Density-matrix conditions for a ring of 7 sites with bonds to first and second neighbours in the Hubbard model

The seven sites have one orbital each, and the 14 bonds are 1–2–…–7, 1–3, 1–6, 1–7, 2–4, 2–7, 3–5, 4–6 and 5–7. The Hamiltonian is H = −t Σ hᵢⱼ + U Σ nᵢ↑nᵢ↓, where hᵢⱼ = Σσ (c†ᵢσ cⱼσ + h.c.) hops along a bond. Here t = 1 and U = 2, so energies are in units of t.

We bound E₀, the lowest energy of this finite lattice model with seven electrons and any spin, by minimizing ⟨H⟩ under conditions that every two-electron density matrix obeys. The dual solutions are verified in interval arithmetic.

Bounds are rounded outwards (lower ones down, upper ones up). Gaps, gains and their percentages come from the printed numbers.

The one-electron levels are −4, −0.802 (twice), 0.555 (twice) and 2.247 (twice), so seven free electrons leave an open shell, with one in the two orbitals at 0.555. The best determinant found gives E₀ ≤ −7.238 and a Lanczos vector of spin 1/2 over 1225 determinants gives E₀ ≤ −7.586, a correlation energy of 0.348.

Averaged over spin rotations and the 14 permutations of the sites that preserve H, the one- and two-electron density matrices have 68 distinct entries, which fix ⟨H⟩ and are tied by ⟨Σnᵢ⟩ = 7 and ⟨c†c(Σnᵢ − 7)⟩ = 0. Condition D asks for ⟨A†A⟩ ≥ 0 for every combination A of products cc, which gives blocks of 28 singlet and 21 triplet pairs. Alone, it lets all 21 electron pairs take the ground state of two electrons with the one-body terms divided by 6. That energy is at least −1.2096 for a singlet and −0.8004 for a triplet, so E₀ ≥ 21×(−1.2096) = −25.4016. This puts 6.61 electrons in one orbital.

Q does the same for c†c†, and G for c†c less a constant, with 49 charge and 49 spin operators. T1 and T2 ask for ⟨A†A + AA†⟩ ≥ 0 with A made of ccc or of c†cc, in which three-electron terms cancel; T2 has 343 spin-½ and 147 spin-3/2 operators. Symmetry splits the blocks further.

conditions | largest block | seconds | E₀ ≥ | gap/correlation energy
DQ | 16 | 0.07 | −8.397 | 233%
DG | 25 | 0.1 | −7.976 | 112%
DQG | 25 | 0.1 | −7.873 | 82%
DQG + T1 | 56 | 0.3 | −7.733 | 42%
DQG + T2 terms within a bond | 46 | 0.2 | −7.873 | 82%
DQG + T2 terms on any two sites | 67 | 0.2 | −7.850 | 76%
DQG + T1 + T2 | 172 | 2.5 | −7.676 | 26%
DQG at Sᶻ = ½, without the spin average | 49 | 0.4 | −7.778 | 55%

The optima found violate the missing conditions by these lowest eigenvalues, for A with a unit vector of coefficients over distinct products of spin orbitals.

optimum | Q (singlet, triplet) | G (charge, spin) | T1 (spin ½, 3/2) | T2 (spin ½, 3/2)
D | −2.4, −2.4 | −1.4, −17 | −2.4, −2.4 | −17, −17
DQ | imposed | −0.11, −0.15 | −0.064, −0.036 | −0.21, −0.17
DG | −0.047, −0.016 | imposed | −0.052, −0.029 | −0.065, −0.026
DQG | imposed | imposed | −0.024, −0.010 | −0.037, −0.023
DQG + T1 | imposed | imposed | imposed | −0.0070, −0.0089

A most violated T2 operator at the DQG optimum has 0.1%, 54.0% and 45.9% of its weight on one, two and three sites. Of the 0.197 that T1 and T2 gain together, T1 alone brings 71% and T2 within bonds 0%. Taking one block out of DQG lowers its unrounded bound by 0.130 for G's spin block, 0.117 for D's singlets, 0.047 for Q's singlets, 0.015 for G's charge block and 0.007 for Q's triplets, and by under 0.001 for D's triplets. Some of the uncertified optimal moments compare with the symmetry-averaged trial state's as follows.

moment | DQ | DQG | all five | trial state
⟨n₁↑n₁↓⟩ | 0.113 | 0.158 | 0.180 | 0.193
⟨h₁₂⟩ | 0.964 | 0.950 | 0.965 | 0.979
⟨h₁₃⟩ | 0.462 | 0.491 | 0.492 | 0.491
⟨S₁·S₂⟩ | −0.248 | −0.138 | −0.131 | −0.125
⟨S₁·S₃⟩ | −0.043 | −0.031 | −0.026 | −0.021
natural occupation 3 | 1.927 | 1.911 | 1.926 | 1.943
natural occupation 4 | 0.525 | 0.556 | 0.544 | 0.533
natural occupation 5 | 0.525 | 0.556 | 0.544 | 0.533

As the electron number N varies, the first three rungs give these lower bounds.

N | best determinant | trial spin | E₀ ≤ | DQ | DG | DQG | last gap/correlation energy
3 | −8.237 | 1/2 | −8.323 | −8.482 | −8.359 | −8.359 | 42%
4 | −8.746 | 1 | −8.867 | −9.124 | −8.936 | −8.925 | 48%
5 | −8.736 | 1/2 | −9.017 | −9.500 | −9.205 | −9.151 | 48%
6 | −8.636 | 0 | −9.039 | −9.686 | −9.132 | −9.115 | 19%
7 | −7.238 | 1/2 | −7.586 | −8.397 | −7.976 | −7.873 | 82%
8 | −5.812 | 1 | −6.075 | −6.758 | −6.473 | −6.341 | 101%
9 | −3.875 | 1/2 | −4.163 | −4.711 | −4.562 | −4.352 | 66%